Tsirelson's bound for a Bell operator with 5 + 3 observables

Hermitian operators Aᵢ on one system and Bⱼ on another all square to 1. Let E₀ be the least mean of H over all such operators and all states. Does the bound for numbers ±1 still hold?
  (a) H = A₁(B₁ + B₂) + A₂(B₁ − B₂ + B₃) + A₃(B₁ − B₂ − B₃) + A₄(B₁ − B₃) + A₅(B₂ + B₃)
  (b) H = A₁(2B₁ + B₂) + A₂(B₁ − B₂ − B₃) + A₃(B₁ + B₂ − 2B₃) + A₄(B₁ + B₃) + A₅(B₂ − 2B₃)
  (c) H = A₁(B₁ + B₂) + A₂(2B₁ + B₂ − B₃) + A₃(B₁ − B₂ − B₃) + A₄(B₁ + B₃) + A₅(2B₂ − B₃)
  (d) H = A₁(2B₁ + 2B₂) + A₂(B₁ − B₂ − B₃) + A₃(2B₁ − 2B₂ + B₃) + A₄(2B₁ + 2B₃) + A₅(B₂ + 2B₃)

Bounds are rounded outwards (lower ones down, upper ones up). Percentages come from the rounded numbers as printed.

(a) Write H = Σ AᵢCᵢ. With numbers ±1, the best A's give −Σ|Cᵢ|, and B₁ = 1 loses nothing. The signs of the B's give Σ|Cᵢ| = 6 for +++, 6 for ++−, 4 for +−+, 8 for +−−. So classically H ≥ −8.

For operators, with braces for anticommutators,
  C₁² = 2 + {B₁, B₂}
  C₂² = 3 − {B₁, B₂} + {B₁, B₃} − {B₂, B₃}
  C₃² = 3 − {B₁, B₂} − {B₁, B₃} + {B₂, B₃}
  C₄² = 2 − {B₁, B₃}
  C₅² = 2 + {B₂, B₃}
Weights are chosen roughly in proportion to 1/√⟨Cᵢ²⟩ at a numerical minimum of ⟨H⟩. The anticommutators cancel or fit into squares: W = 4C₁² + 3C₂² + C₃² + 2C₄² + 2C₅² = 28. As ⟨AᵢCᵢ⟩² ≤ ⟨Cᵢ²⟩, Cauchy–Schwarz gives ⟨H⟩² ≤ (1/4 + 1/3 + 1 + 1/2 + 1/2)·28 = 217/3, and E₀ ≥ −8.5050.

In a singlet, spin components along unit vectors a and b have the mean product −a·b, so an Aᵢ along Cᵢ gives minus its length. With Pauli matrices Z and X, take B₁ = Z, B₂ = −(3/5)Z − (4/5)X, B₃ = −Z. Then
  C₁ = (2/5)Z − (4/5)X, of length 2√5/5
  C₂ = (3/5)Z + (4/5)X, of length 1
  C₃ = (13/5)Z + (4/5)X, of length √185/5
  C₄ = 2Z, of length 2
  C₅ = −(8/5)Z − (4/5)X, of length 4√5/5
and ⟨H⟩ ≤ −8.4035, which breaks the classical bound.

Hence −8.5050 ≤ E₀ ≤ −8.4035, a gap of 25% of the trial state's violation of the classical bound (8.4035 − 8 = 0.4035).

(b) The signs of the B's give Σ|Cᵢ| = 7 for +++, 11 for ++−, 9 for +−+, 7 for +−−. So classically H ≥ −11.

For operators,
  C₁² = 5 + 2{B₁, B₂}
  C₂² = 3 − {B₁, B₂} − {B₁, B₃} + {B₂, B₃}
  C₃² = 6 + {B₁, B₂} − 2{B₁, B₃} − 2{B₂, B₃}
  C₄² = 2 + {B₁, B₃}
  C₅² = 5 − 2{B₂, B₃}
Then W = C₁² + 3C₂² + C₃² + 5C₄² + C₅² = 35 − {B₂, B₃} = 37 − [(B₂ + B₃)²] ≤ 37. So ⟨H⟩² ≤ (1 + 1/3 + 1 + 1/5 + 1)·37 = 1961/15, and E₀ ≥ −11.4339.

Take B₁ = Z, B₂ = (4/5)Z + (3/5)X, B₃ = −(4/5)Z − (3/5)X. Then
  C₁ = (14/5)Z + (3/5)X, of length √205/5
  C₂ = Z, of length 1
  C₃ = (17/5)Z + (9/5)X, of length √370/5
  C₄ = (1/5)Z − (3/5)X, of length √10/5
  C₅ = (12/5)Z + (9/5)X, of length 3
and ⟨H⟩ ≤ −11.3430, which breaks the classical bound.

Hence −11.4339 ≤ E₀ ≤ −11.3430, a gap of 27% of the trial state's violation of the classical bound (11.343 − 11 = 0.343).

(c) The signs of the B's give Σ|Cᵢ| = 8 for +++, 10 for ++−, 6 for +−+, 6 for +−−. So classically H ≥ −10.

For operators,
  C₁² = 2 + {B₁, B₂}
  C₂² = 6 + 2{B₁, B₂} − 2{B₁, B₃} − {B₂, B₃}
  C₃² = 3 − {B₁, B₂} − {B₁, B₃} + {B₂, B₃}
  C₄² = 2 + {B₁, B₃}
  C₅² = 5 − 2{B₂, B₃}
Then W = 2C₁² + C₂² + 3C₃² + 5C₄² + C₅² = 34 + {B₁, B₂} = 36 − [(B₁ − B₂)²] ≤ 36. So ⟨H⟩² ≤ (1/2 + 1 + 1/3 + 1/5 + 1)·36 = 546/5, and E₀ ≥ −10.4499.

Take B₁ = Z, B₂ = Z, B₃ = −(4/5)Z − (3/5)X. Then
  C₁ = 2Z, of length 2
  C₂ = (19/5)Z + (3/5)X, of length √370/5
  C₃ = (4/5)Z + (3/5)X, of length 1
  C₄ = (1/5)Z − (3/5)X, of length √10/5
  C₅ = (14/5)Z + (3/5)X, of length √205/5
and ⟨H⟩ ≤ −10.3430, which breaks the classical bound.

Hence −10.4499 ≤ E₀ ≤ −10.3430, a gap of 31% of the trial state's violation of the classical bound (10.343 − 10 = 0.343).

(d) The signs of the B's give Σ|Cᵢ| = 13 for +++, 7 for ++−, 11 for +−+, 9 for +−−. So classically H ≥ −13.

For operators,
  C₁² = 8 + 4{B₁, B₂}
  C₂² = 3 − {B₁, B₂} − {B₁, B₃} + {B₂, B₃}
  C₃² = 9 − 4{B₁, B₂} + 2{B₁, B₃} − 2{B₂, B₃}
  C₄² = 8 + 4{B₁, B₃}
  C₅² = 5 + 2{B₂, B₃}
Then W = 3C₁² + 5C₂² + 3C₃² + 2C₄² + 3C₅² = 97 − 5{B₁, B₂} + 9{B₁, B₃} + 5{B₂, B₃} = 118 − [(1/3)(5B₁ + 3B₂ − 5B₃)² + (2/3)(B₁ − B₃)²] ≤ 118. So ⟨H⟩² ≤ (1/3 + 1/5 + 1/3 + 1/2 + 1/3)·118 = 1003/5, and E₀ ≥ −14.1634.

Take B₁ = Z, B₂ = X, B₃ = (4/5)Z + (3/5)X. Then
  C₁ = 2Z + 2X, of length 2√2
  C₂ = (1/5)Z − (8/5)X, of length √65/5
  C₃ = (14/5)Z − (7/5)X, of length 7√5/5
  C₄ = (18/5)Z + (6/5)X, of length 6√10/5
  C₅ = (8/5)Z + (11/5)X, of length √185/5
and ⟨H⟩ ≤ −14.0864, which breaks the classical bound.

Hence −14.1634 ≤ E₀ ≤ −14.0864, a gap of 7.1% of the trial state's violation of the classical bound (14.0864 − 13 = 1.0864).